A wire with six sharp bends

A hard-walled strip of width 1 has mitred corners. Its centre line comes from infinity, turns 120° left at A, runs 1.5, turns 45° right at B, runs 2, turns 60° right at C, runs 1.5, turns 60° left at D, runs 1.5, turns 30° left at E, runs 1.5, turns 45° left at F, and goes on for ever. Bound the eigenvalues λₙ of −∇² below the continuum's edge π².

Bounds are rounded outwards (lower ones down, upper ones up). Gaps and binding energies come from the printed numbers.

A 60° sector of radius 2 fits into the outer corner at A, out to the inner corner. The first zero of J₃ is below 6.381, so λ₁ ≤ (6.381/2)² ≤ 10.18, too high to show binding.

Let the two leads start 1/4 beyond the first and last inner corners. Cut each lead off. A hard wall at the cut raises the levels. A Robin wall with the coefficient κ = √(t − ε), where t is that lead's threshold, can only lower any level that lies below the energy ε. With ε at the edge, finite elements (Lehmann–Goerisch from below, Ritz from above) bracket the count:

lead kept, in widths | Robin levels ≥ | hard levels ≤ | count | time
0 | 7.471, 9.499, 9.838, 10.56 | 8.496, 9.577, 10.35 | 2 to 3 | 0.4 s
1/2 | 7.777, 9.519, 9.847, 10.49 | 8.017, 9.559, 10.22 | 2 to 3 | 0.4 s
3/2 | 7.875, 9.533, 9.853, 10.35 | 7.897, 9.546, 10.06 | 2 to 3 | 0.4 s

Putting ε at each level gives the lower bounds below, and trial tails that decay at the rate κ give the upper ones. Binding is the edge minus the upper bound.

n | κ | lower | upper | binding/edge | gap/binding
1 | 1.406 | 7.8832 | 7.8885 | 20.1% | 0.27%
2 | 0.5741 | 9.53975 | 9.53982 | 3.34% | 0.021%
3 | 0.04955 | 9.867052 | 9.867135 | 0.025% | 3.4%

So exactly three levels lie below the edge, and the hard walls miss one. By the same method, a lone bend has its lowest level in [9.8597, 9.8599] at 30°, [9.8208, 9.8210] at 45°, [9.7195, 9.7199] at 60° and [7.9131, 7.9186] at 120°. So by the upper bounds λ₁ binds 1.02 times as strongly as the sharpest bend alone. The table gives the trial probabilities (uncertified).

n | AB | BC | CD | DE | EF | both ends
1 | 48.3% | 3.0% | <0.1% | <0.1% | <0.1% | 48.7%
2 | 0.5% | 19.4% | 38.9% | 27.4% | 9.5% | 4.3%
3 | 0.1% | 3.4% | 2.5% | 0.6% | 6.7% | 86.7%